Choosing moments to bound the energy of a C₁₂H₁₂ non-Kekulé diradical with one pentagon in the Hubbard model

The molecule is C₁₂H₁₂, with the SMILES [CH2]C(=C)C1=C([CH2])C(=C)C=C1C=C. Its 12 carbons, numbered in that order, have one π orbital each, and the 12 bonds are 1–2–3, 4–5–6, 7–8, 9–10–11–12, 2–4, 4–10, 5–7 and 7–9. The Hamiltonian is H = −t Σ hᵢⱼ + U Σ nᵢ↑nᵢ↓, where hᵢⱼ = Σσ (c†ᵢσ cⱼσ + h.c.) hops along a bond. Here t = 1 and U = 2, so energies are in units of t.

E₀ is the lowest energy of this finite lattice model with 12 π electrons. Which of 11 families of constraints raise a lower bound on it most?

Bounds are rounded outwards (lower ones down, upper ones up). Unless stated otherwise, gaps and percentages come from the printed numbers.

The Hückel levels are −2.415, −1.640, −1.484, −0.913, −0.606, 0 (twice), 0.457, 0.950, 1.445, 1.988 and 2.219, so 12 free electrons leave an open shell, with two in the two orbitals at 0, at a total of −14.12. With the interaction, the best determinant found, with Sᶻ = 1, gives E₀ ≤ −8.727, and a Lanczos vector of spin 1 over 853,776 determinants gives E₀ ≤ −9.450. Their difference, 0.723, serves as the correlation energy.

A ground state makes the matrix ⟨A†B⟩ positive semidefinite for A, B in any list of operators, and has ⟨A†(Σnᵢ − 12)⟩ = 0, so the least ⟨H⟩ under these conditions is a lower bound. The first list has 1, cᵢσ, nᵢ, nᵢ↑nᵢ↓, cᵢ↑cᵢ↓, the spins Sᵢ and their adjoints. Averaging over spin rotations and the symmetry (1↔3) leaves 413 unknown moments, and the bound is −14.096. No state has the optimal moments found. They make atom 11 empty, single and double with probabilities p₀ = 0.000, p₁ = 1.000 and p₂ = 0.000, for which Cauchy–Schwarz limits √(⟨h₁₀,₁₁⟩² + ⟨h₁₁,₁₂⟩²) to √(8p₁)(√p₀ + √p₂) = 0.00, yet they have √(0.851² + 1.798²) = 1.99.

At atom 2 the equations of motion are
  [c₂↑, H] = −c₁↑ − c₃↑ − c₄↑ + 2n₂↓c₂↑,
  [n₂↓c₂↑, H] = 2n₂↓c₂↑ − (n₂↓c₁↑ − S⁻₂c₁↓ + c†₁↓c₂↑c₂↓) − (n₂↓c₃↑ − S⁻₂c₃↓ + c†₃↓c₂↑c₂↓) − (n₂↓c₄↑ − S⁻₂c₄↓ + c†₄↓c₂↑c₂↓).
They suggest some of these 11 candidates, each taken together with adjoints, spin-rotated images and i ↔ j:
- Hubbard operators: nᵢ↓cᵢ↑ on the 12 atoms
- spin-flip hops: c†ᵢ↑cⱼ↓ on the 12 bonds
- triplet pairs: cᵢ↑cⱼ↑ on the 12 bonds
- spin-dressed electrons: Sᶻᵢcⱼ↑ + S⁻ᵢcⱼ↓ on the 12 bonds
- charge-dressed electrons: nᵢcⱼ↑ on the 12 bonds
- electron triples: cᵢ↑cᵢ↓cⱼ↑ on the 12 bonds
- spin twists: Sᵢ×Sⱼ on the 12 bonds
- distant spin dressings: Sᶻᵢcₖ↑ + S⁻ᵢcₖ↓ on the 17 pairs i, k two bonds apart
- distant pairs: cᵢσ cₖσ′ on the 17 pairs i, k two bonds apart
- two-site density matrices: ρ ⪰ 0 on the 12 bonds
- three-site density matrices: ρ ⪰ 0 on the 17 connected triples

Each round tries every candidate left. The table gives the share of the remaining gap that it closes, and the best is kept. A row ends when its family is kept, and too large means over 3500 moments. Nothing tried in round 5 reaches 2%, so we stop there. Figures for sets whose bounds aren't printed use unrounded values.

candidate | round 1 | round 2 | round 3 | round 4 | round 5
Hubbard operators | 84%
spin-flip hops | 5% | 0% | 5% | 0.3% | too large
triplet pairs | 0% | 0% | 0% | 0% | too large
spin-dressed electrons | 0% | 58%
charge-dressed electrons | 58% | 15% | 9% | too large | too large
electron triples | 0% | 0% | 0% | 0% | too large
spin twists | 0% | 0% | 5% | 0.3% | too large
distant spin dressings | 0% | 42% | 46%
distant pairs | 0.4% | 0% | 11% | 0% | too large
two-site density matrices | 36% | 0% | 0.3% | 1% | 0%
three-site density matrices | 65% | 21% | 27% | 7%

round | added | moments | largest block | seconds for the kept set | E₀ ≥ | gap/correlation energy
1 | Hubbard operators | 580 | 22 | 0.2 | −10.172 | 100%
2 | spin-dressed electrons | 1188 | 44 | 1.1 | −9.755 | 42%
3 | distant spin dressings | 2638 | 75 | 8.1 | −9.614 | 23%
4 | three-site density matrices | 3466 | 75 | 23 | −9.603 | 21%

The spin-dressed electrons work together with the Hubbard operators: they raise the bound by under 0.001 in round 1, but by 0.417 in round 2. Once the Hubbard operators are in, the gain from three-site density matrices falls from 3.033 to 0.151. Leaving one family out of the final set multiplies its gap by 3.7 (Hubbard operators), 2.4 (spin-dressed electrons), 1.47 (distant spin dressings) and 1.07 (three-site density matrices).

Here are some uncertified moments of the optima found, beside the symmetry-averaged trial state's. Spin correlations are left out where the energy needn't fix them yet.

moment | round 1 | round 2 | round 4 | trial state
⟨n₁⟩ | 1.000 | 0.997 | 1.003 | 1.002
⟨n₂⟩ | 0.992 | 0.996 | 1.001 | 0.999
⟨n₄⟩ | 1.011 | 1.026 | 1.018 | 1.019
⟨n₅⟩ | 1.007 | 0.998 | 0.999 | 1.002
⟨n₆⟩ | 0.987 | 0.973 | 0.968 | 0.969
⟨n₁↑n₁↓⟩ | 0.071 | 0.088 | 0.099 | 0.102
⟨n₂↑n₂↓⟩ | 0.171 | 0.174 | 0.185 | 0.187
⟨n₄↑n₄↓⟩ | 0.138 | 0.172 | 0.177 | 0.186
⟨n₅↑n₅↓⟩ | 0.167 | 0.174 | 0.179 | 0.185
⟨n₆↑n₆↓⟩ | 0.090 | 0.106 | 0.113 | 0.124
⟨h₁₂⟩ | 1.196 | 1.155 | 1.148 | 1.161
⟨h₂₄⟩ | 0.830 | 0.854 | 0.877 | 0.839
⟨h₄₅⟩ | 0.926 | 0.915 | 0.902 | 0.877
⟨h₄,₁₀⟩ | 0.986 | 1.005 | 1.013 | 1.003
⟨h₅₆⟩ | 1.375 | 1.399 | 1.426 | 1.461
⟨S₁·S₂⟩ | – | −0.273 | −0.240 | −0.245
⟨S₂·S₄⟩ | – | −0.155 | −0.124 | −0.113
⟨S₄·S₅⟩ | – | −0.177 | −0.130 | −0.120
⟨S₄·S₁₀⟩ | – | −0.196 | −0.169 | −0.158

The mean occupations per one-electron orbital, each rounded on its own, are:

level | round 1 | round 2 | round 4 | trial state
−2.415 | 1.978 | 1.966 | 1.964 | 1.964
−1.640 | 1.955 | 1.939 | 1.945 | 1.939
−1.484 | 1.945 | 1.938 | 1.937 | 1.934
−0.913 | 1.872 | 1.890 | 1.883 | 1.891
−0.606 | 1.755 | 1.833 | 1.855 | 1.855
0.000 | 0.978 | 0.990 | 0.993 | 1.001
0.457 | 0.321 | 0.211 | 0.183 | 0.160
0.950 | 0.111 | 0.089 | 0.094 | 0.097
1.445 | 0.053 | 0.067 | 0.068 | 0.072
1.988 | 0.029 | 0.046 | 0.046 | 0.047
2.219 | 0.024 | 0.041 | 0.040 | 0.039

With the multipliers checked in interval arithmetic, the families kept give −9.603 ≤ E₀ ≤ −9.450. For other values of U, here is the bracket with the first list and Hubbard operators, and the share of it that one more family closes.

U | 1 | 4 | 8 | 16
E₀ ≤ | −11.549 | −6.514 | −3.734 | −1.945
E₀ ≥ | −11.894 | −7.741 | −5.041 | −2.842
spin-flip hops | 0% | 0% | 0% | 0%
triplet pairs | 0% | 0% | 0% | 0%
spin-dressed electrons | 59% | 57% | 60% | 64%
charge-dressed electrons | 13% | 17% | 19% | 16%
electron triples | 0% | 0% | 0% | 0%
spin twists | 0% | 0% | 0% | 0%
distant spin dressings | 50% | 31% | 21% | 11%
distant pairs | 0% | 0% | 0% | 0%
two-site density matrices | 0% | 0% | 0% | 0%
three-site density matrices | 21% | 22% | 25% | 28%